Weighted cluster bounds for the t–J model on the kagome lattice at n = 8/9

Spin-½ electrons move on an infinite two-dimensional lattice with sites A, B and C in each cell, and the operators c are projected so that no site is doubly occupied. Each cell's bonds, with the far end's cell offset in brackets, are A–B, A–C, B–C, B–A(1,0), C–A(0,1), B–C(1,−1). Each site has four bonds.

  H = Σ_bonds [−t T_ij + J(S_i·S_j − (1/4) n_i n_j)],

with T_ij = Σ_σ (c†_iσ c_jσ + h.c.), n_i = n_i↑ + n_i↓ and S_i the spin at i. Here t = 1 and J = 1.5. There are n = 8/9 electrons per site, or 8/3 per cell, and e is the ground-state energy per site. How well do clusters of 2 to 10 sites bound e from below?

Bounds are rounded outwards (lower ones down, upper ones up), and a tiny safety margin can shift even round values. Unless stated otherwise, gaps and percentages come from the printed numbers.

Single bonds. First write H as a sum of two-site operators h.
  6 per cell: h = −T_12 + 1.5 S_1·S_2 − 0.375 n_1 n_2. With N = 0 to 2 electrons the lowest levels are 0, −1 and −1.5.
A bond holds N = 16/9 on average, and the cheapest mixture has N = 1 and 2, with weights 2/9 and 7/9, so e ≥ 2 × [2/9 × (−1) + 7/9 × (−1.5)] ≥ −2.7778.

Upper bounds come from trial states. Uncorrelated sites, filled at random, have energy −16/27. A Fermi sea with one fixed spin direction on each site in a doubled cell (a net spin of 0.03 per site, densities that differ by up to 0.33 on equivalent sites) gives e ≤ −1.0795. Separate strips holding 8/9 of the bonds, in matrix-product states of bond dimension 120, give e ≤ −1.4981. A gap is the distance from a lower bound to −1.4981, relative to the energy −16/27 + 1.4981 ≈ 0.9055 gained over the uncorrelated sites.

Anderson's clusters. Averaging a ground state over the lattice's symmetries keeps its energy and gives equivalent terms equal means. All sites are equivalent. So if a cluster operator h has the same total coefficient, for each type of term, as one cell of H − μ Σ n_i, then 3e − (8/3)μ = ⟨h⟩, which is at least the lowest level λ of h over all sectors of particle number and Sᶻ. Each bound has its own best μ, and a cluster's means refer to a mixture of the lowest states of h with the right density. The table gives the lower bound on e when each total is shared equally, and when the shares are optimized. Sites are named by position, so B10 is site B of cell (1,0).
row | sites | shape | bonds | largest sector | equal weights | optimized | gap | seconds
(a) | A00 B00 C00 | triangle | 3 | 6 | −1.7778 | −1.7778 | 31% | <0.1
(b) | A00 B00 C00 A01 | triangle, one dangling site | 4 | 12 | −1.9477 | −1.7679 | 30% | <0.1
(c) | A01 B01 C01 C10 A11 | two triangles | 6 | 30 | −1.7886 | −1.7112 | 24% | <0.1
(d) | A01 B01 C01 A02 C10 A11 | two triangles, one dangling site | 7 | 90 | −1.8534 | −1.7018 | 22% | 0.3
(e) | A01 B01 C01 A10 B10 C10 A11 | three triangles | 9 | 210 | −1.7935 | −1.6700 | 19% | 0.3
(f) | A01 B01 C01 A02 B02 C10 A11 C11 | two triangles, 6-ring | 10 | 560 | −1.8714 | −1.6838 | 21% | 1
(g) | A01 B01 C01 A02 C10 A11 B11 C11 | three triangles, one dangling site | 10 | 560 | −1.8233 | −1.6649 | 18% | 1
(h) | A01 B01 C01 A02 B02 C10 A11 B11 C11 | three triangles, 6-ring | 12 | 1680 | −1.8352 | −1.6582 | 18% | 2
(i) | A01 B01 C01 A10 B10 C10 A11 B11 C11 | four triangles | 12 | 1680 | −1.7992 | −1.6411 | 16% | 1
(j) | A01 B01 C01 A02 B02 C10 A11 B11 C11 A12 | four triangles, 6-ring | 14 | 4200 | −1.7518 | −1.6405 | 16% | 6
With equal weights (b), (c), (d), (e), (f), (g), (h) and (i) each lose to some smaller cluster. Optimized, (c) with 5 sites beats every equal-weight row.

Number the sites as listed, from 1. Row (b) has bonds 12 13 23 34. Its optimized weights, at μ = 1.83, round to
  h = 1.16 T_12 − 6.29(T_13 + T_23)/2 − 0.87 T_34 + 2.26 S_1·S_2 + 5.74(S_1·S_3 + S_2·S_3)/2 + S_3·S_4 + 1.07 n_1 n_2 − 2.82(n_1 n_3 + n_2 n_3)/2 − 0.5 n_3 n_4 − 2.8(n_1 + n_2)/2 − 3.07 n_3 + 0.38 n_4.
With 0, 1, 2, … electrons the lowest levels are about 0.00, −6.40, −9.99, −10.188, −10.185. The proved minimum gives e ≥ [−10.1881 + 1.83 × 8/3]/3 ≥ −1.7694. A separate certificate, not shown, has less rounded coefficients, and its own minimum over all particle numbers gives −1.7679.

Row (c) has bonds 12 13 23 24 25 45. Its optimized weights, at μ = 1.9, round to
  h = −3.85(T_12 + T_23 + T_24 + T_25)/4 − 2.15(T_13 + T_45)/2 + 7.2(S_1·S_2 + S_2·S_3 + S_2·S_4 + S_2·S_5)/4 + 1.8(S_1·S_3 + S_4·S_5)/2 − 1.65(n_1 n_2 + n_2 n_3 + n_2 n_4 + n_2 n_5)/4 − 0.6(n_1 n_3 + n_4 n_5)/2 − 4.41(n_1 + n_3 + n_4 + n_5)/4 − 1.29 n_2.
The levels are about 0.00, −3.71, −7.07, −9.12, −10.200, −10.200. The proved minimum gives e ≥ [−10.2001 + 1.9 × 8/3]/3 ≥ −1.7112.

Row (d) has bonds 12 13 23 25 26 34 56. Its optimized weights, at μ = 1.22, round to
  h = −0.85 T_12 − 0.5 T_13 − 1.41 T_23 − 0.98(T_25 + T_26)/2 − 2.41 T_34 + 0.15 T_56 + 1.75 S_1·S_2 + 0.93 S_1·S_3 + 1.97 S_2·S_3 + 3.69(S_2·S_5 + S_2·S_6)/2 + 0.08 S_3·S_4 + 0.58 S_5·S_6 − 0.08 n_1 n_2 − 0.68 n_1 n_3 − 0.81 n_2 n_3 − 0.26(n_2 n_5 + n_2 n_6)/2 − 0.99 n_3 n_4 + 0.57 n_5 n_6 − 0.05 n_1 − 0.73 n_2 − 1.1 n_3 − 0.94 n_4 − 0.84(n_5 + n_6)/2.
The levels are about 0.00, −3.92, −6.55, −7.54, −8.30, −8.358, −8.361. The proved minimum gives e ≥ [−8.3609 + 1.22 × 8/3]/3 ≥ −1.7026. A separate certificate with less rounded coefficients gives −1.7018.

Row (i) has bonds 12 13 23 26 27 45 46 56 67 78 79 89. In its certificate, at μ = 0.69, h is the sum over rows of the coefficient times the average of the operators.
operators | equal share | mean at equal shares (uncertified) | optimized coefficient, rounded
T_ij, total −6:
  T_12, T_23, T_46, T_56, T_78, T_79 | 1/2 | 0.23 | −3.38
  T_13, T_45, T_89 | 1/4 | 0.15 | 0.09
  T_26, T_27, T_67 | 1/4 | 0.36 | −2.71
S_i·S_j, total 9:
  S_1·S_2, S_2·S_3, S_4·S_6, S_5·S_6, S_7·S_8, S_7·S_9 | 1/2 | −0.06 | 3.99
  S_1·S_3, S_4·S_5, S_8·S_9 | 1/4 | −0.64 | 0.69
  S_2·S_6, S_2·S_7, S_6·S_7 | 1/4 | −0.25 | 4.32
n_i n_j, total −2.25:
  n_1 n_2, n_2 n_3, n_4 n_6, n_5 n_6, n_7 n_8, n_7 n_9 | 1/2 | 0.74 | −1.15
  n_1 n_3, n_4 n_5, n_8 n_9 | 1/4 | 0.85 | 0.21
  n_2 n_6, n_2 n_7, n_6 n_7 | 1/4 | 0.64 | −1.31
n_i, total −2.07:
  n_1, n_3, n_4, n_5, n_8, n_9 | 2/3 | 0.92 | −0.32
  n_2, n_6, n_7 | 1/3 | 0.82 | −1.75
The levels are about 0.00, −2.63, −4.96, −5.49, −5.99, −6.34, −6.760, −6.750, −6.764, −6.71. The proved minimum gives e ≥ [−6.7644 + 0.69 × 8/3]/3 ≥ −1.6415. A separate certificate with less rounded coefficients gives −1.6411. Equal weights let ⟨S_1·S_2⟩ exceed ⟨S_1·S_3⟩ by 0.58, and the optimum brings both to about −0.22.

Reweighting (i) gains 0.1581, or 53% of its gap at equal weights. By the unrounded bounds of separate runs, reweighting only S_i·S_j gives 94% of that gain, only n_i n_j gives 14%, only n_i gives 14% and only T_ij gives 14%. Reweighting all but S_i·S_j gives 14%, all but n_i n_j gives over 99%, all but n_i gives over 99% and all but T_ij gives 94%.

The gap 0.1430 of (i) splits among the terms of H by the difference of their uncertified means:
term | coefficient per site | mean in the bound | in the best trial state | part of the gap
T_ij | −2 | 0.203 | 0.168 | 0.070
S_i·S_j | 3 | −0.217 | −0.192 | 0.075
n_i n_j | −0.75 | 0.778 | 0.781 | −0.002

Result: −1.6405 ≤ e ≤ −1.4981, a gap of 16%. The lower bound comes from row (j), by a separate certificate that is not shown. The best mean-field energy found, −1.0795, is too high by 0.4186 to 0.5610.